A ring of 25 squares around 1/6 of a flux quantum

· A B · · ·
C D E F G ·
H ○ ○ I J ·
K L M N O P
Q R S T U ·
V W X Y · ·

A flux f = 1/6 threads the hole ○, and the lettered unit squares are field-free, with Neumann walls. Bound the lowest eigenvalue λ₁ of the continuum magnetic Laplacian.

Bounds, including those on the difference between two levels, are rounded outwards (lower ones down, upper ones up). Gaps and that difference come from the printed bounds.

For an upper bound, let ψ have constant modulus, and let its phase change only across the strips from the hole to the outside: H of length 1; AD, BE and IJ of length 2; LRW and MSX of length 3. They add like resistors, to Σ1/length = 19/6, so λ₁ ≤ (π/3)²/(25×19/6) ≤ 0.0139.

From below, split ψ into its means on the squares and a remainder, which costs at least π². That gives 1/λ₁ ≤ 1/a + 1/π², where a is the lowest level of the squares' graph Laplacian, with the phase π/3 on KL, QR and VW. Less 0.00568, that matrix has these Gaussian pivots:

square | neighbours | diagonal | pivot
A | B D | 1.99432 | 1.994
B | A E | 1.99432 | 1.493
C | D H | 1.99432 | 1.994
D | A C E | 2.99432 | 1.823
E | B D F | 2.99432 | 1.346
F | E G I | 2.99432 | 2.251
G | F J | 1.99432 | 1.550
H | C K | 1.99432 | 1.212
I | F J N | 2.99432 | 2.403
J | G I O | 2.99432 | 1.644
K | H L Q | 2.99432 | 2.151
L | K M R | 2.99432 | 2.530
M | L N S | 2.99432 | 2.599
N | I M O T | 3.99432 | 3.004
O | J N P U | 3.99432 | 2.789
P | O | 0.99432 | 0.636
Q | K R V | 2.99432 | 2.423
R | L Q S W | 3.99432 | 2.910
S | M R T X | 3.99432 | 3.022
T | N S U Y | 3.99432 | 3.055
U | O T | 1.99432 | 0.868
V | Q W | 1.99432 | 1.456
W | R V X | 2.99432 | 1.517
X | S W Y | 2.99432 | 1.426
Y | T X | 1.99432 | 2.2×10⁻⁵

All 25 are positive, so a > 0.00568 and λ₁ ≥ 0.00567. On Crouzeix–Raviart triangles of diameter h:

h | edges | Liu's bound | linear Ritz | gap/Ritz | time
1 | 165 | 0.00622 | 0.00784 | 21% | 30 ms
1/2 | 630 | 0.00664 | 0.00730 | 9.0% | 60 ms
1/4 | 2460 | 0.00682 | 0.00709 | 3.8% | 0.1 s
1/8 | 9720 | 0.00690 | 0.00701 | 1.6% | 0.6 s

Given Liu's bound on a higher level, Lehmann–Goerisch with quartic elements encloses two.

f | graph bound | given | λ₁ | λ₂ | strips' bound
1/12 | 0.00143 | λ₃ ≥ 0.32 | 0.001762 to 0.001763 | 0.2092 to 0.2093 | π²/2850 ≤ 0.00347
1/6 | 0.00567 | λ₃ ≥ 0.344 | 0.006953 to 0.006955 | 0.1857 to 0.1858 | 2π²/1425 ≤ 0.0139
1/4 | 0.0123 | λ₃ ≥ 0.372 | 0.01523 to 0.01524 | 0.1597 to 0.1598 | 3π²/950 ≤ 0.0312
1/3 | 0.0208 | λ₃ ≥ 0.397 | 0.02574 to 0.02575 | 0.1354 to 0.1355 | 8π²/1425 ≤ 0.0555
5/12 | 0.0292 | λ₃ ≥ 0.415 | 0.03626 to 0.03627 | 0.1162 to 0.1163 | π²/114 ≤ 0.0866
1/2 | 0.0331 | λ₃ ≥ 0.422 | 0.04134 to 0.04136 | 0.1082 to 0.1083 | 6π²/475 ≤ 0.125

At f = 1/2 they avoid crossing by 0.0668 to 0.0670, and the lower quartic state has these probabilities, in percent and uncertified:

  · 0.4 0.8   ·   ·   ·
0.1 0.2 1.2 2.9 4.0   ·
1.1   ○   ○ 4.2 4.7   ·
3.2 4.3 5.2 5.4 5.6 5.9
4.7 5.2 5.7 5.9 6.0   ·
5.4 5.7 6.0 6.2   ·   ·